Gap of a deformed AKLT model on a decorated dice lattice

Put a spin 3/2 on each vertex of degree 3 and a spin 3 on each vertex of degree 6 of the dice lattice (the hubs), and 3 spins 1 along each edge. Ω is the valence-bond state with one spin-½ singlet on each bond, and with its amplitudes multiplied by √2/2 for each spin 1 in the state Sᶻ = 0. H sums, over neighbouring pairs, the projector on their states that never occur in Ω, which is its unique ground state. Bound the gap Δ on all large tori.

All bounds and ranges are rounded outwards (lower limits down, upper ones up). The percentage width comes from the printed bounds.

A star is a hub with ℓ sites on each leg. Its zero-energy states are labelled by a free spin ½ at the end of each leg. Their Gram matrix is the hub's symmetrizer, with each site multiplying its leg's σᶻ by −3/5 and σˣ, σʸ by −1/5. Normalized to mean 1, it has the eigenvalues
degree 3, ℓ = 1: 64/75 (×4), 14/15 (×2), 34/25 (×2)
degree 3, ℓ = 2: 1792/1875 (×4), 1798/1875 (×2), 706/625 (×2)
degree 6, ℓ = 1: 0.6441 (×5), 0.6872 (×9), 0.7780 (×5), 1.425 (×10), 1.656 (×2), 3.195 (×2), and others in between
degree 6, ℓ = 2: 0.8771 (×5), 0.8792 (×9), 0.8832 (×5), 1.198 (×10), 1.205 (×2), 1.699 (×2), and others in between

Neighbouring stars share 2ℓ − 3 sites. Let δ be the cosine of the least nonzero angle between their zero-energy spaces, which such Gram matrices determine. The projectors P on the stars' excited states obey {P,P′} ≥ −δ(tP + P′/t) for any t > 0, and other pairs commute. So ΣP has a gap of at least 1 − (3√2)δ:
ℓ | shared sites b | (3/5)ᵇ, for comparison | δ ≤ | 1 − (3√2)δ ≥ | seconds, including any work on the star's gap below
2 | 1 | 0.600 | 0.6 | −1.546 | 0.5
3 | 3 | 0.216 | 0.216 | 0.083 | 4

The star with ℓ = 1 can be diagonalized. Its lowest sectors:
degree | Sᶻ | states | zero modes | next level ≥
3 | 1/2 | 22 | 3 | 0.4408
3 | 3/2 | 17 | 1 | 0.2949
3 | 5/2 | 10 | 0 | 0.1335
3 | 7/2 | 4 | 0 | 0.8571
6 | 0 | 673 | 20 | 0.1693
6 | 1 | 644 | 15 | 0.13
6 | 2 | 560 | 6 | 0.0683
6 | 3 | 435 | 1 | 0.0274
6 | 4 | 294 | 0 | 0.0084
6 | 5 | 168 | 0 | 0.1152
Longer legs are glued on one at a time, each sharing one site with the star. Parts with gaps e and e′, whose zero-energy spaces meet at cosine d, have a joint gap of at least [e + e′ − √((e − e′)² + 4ee′d²)]/2. A star's terms add up to at least eP, and no bond lies in more than two stars, so H ≥ (e/2)ΣP.
For ℓ = 3, a leg has e′ ≥ 0.4999. At degree 3 the steps have d ≤ 0.58, 0.573, 0.574 and leave e ≥ 0.08, 0.0507, 0.0328. At degree 6 the steps have d ≤ 0.595, 0.591, 0.584, 0.58, 0.576, 0.574 and leave e ≥ 0.00539, 0.00349, 0.00229, 0.00151, 0.001, 0.00067. So Δ ≥ 0.00067 × 0.083/2 ≥ 0.0000278.

Upper bound. Act on Ω with Σ(−1)ⁱuᵢOᵢ over the spins 1 of one edge, which by symmetry gives a state orthogonal to it. On that edge and its two hubs, Ω is an unknown mixture within 18 zero-energy states, so the trial energy lies between the extreme eigenvalues of a problem of that size:
O | u | trial energy
Sᶻ | 1, 1, 1 | 0.147 to 0.28
Sᶻ | 5, 2, 5 | 0.136 to 0.276
S⁺ | 1, 1, 1 | 0.575 to 0.697
S⁺ | 4, 2, 5 | 0.553 to 0.705

So the model is gapped, with 0.0000278 ≤ Δ ≤ 0.276, a width of 99.99% of the upper bound.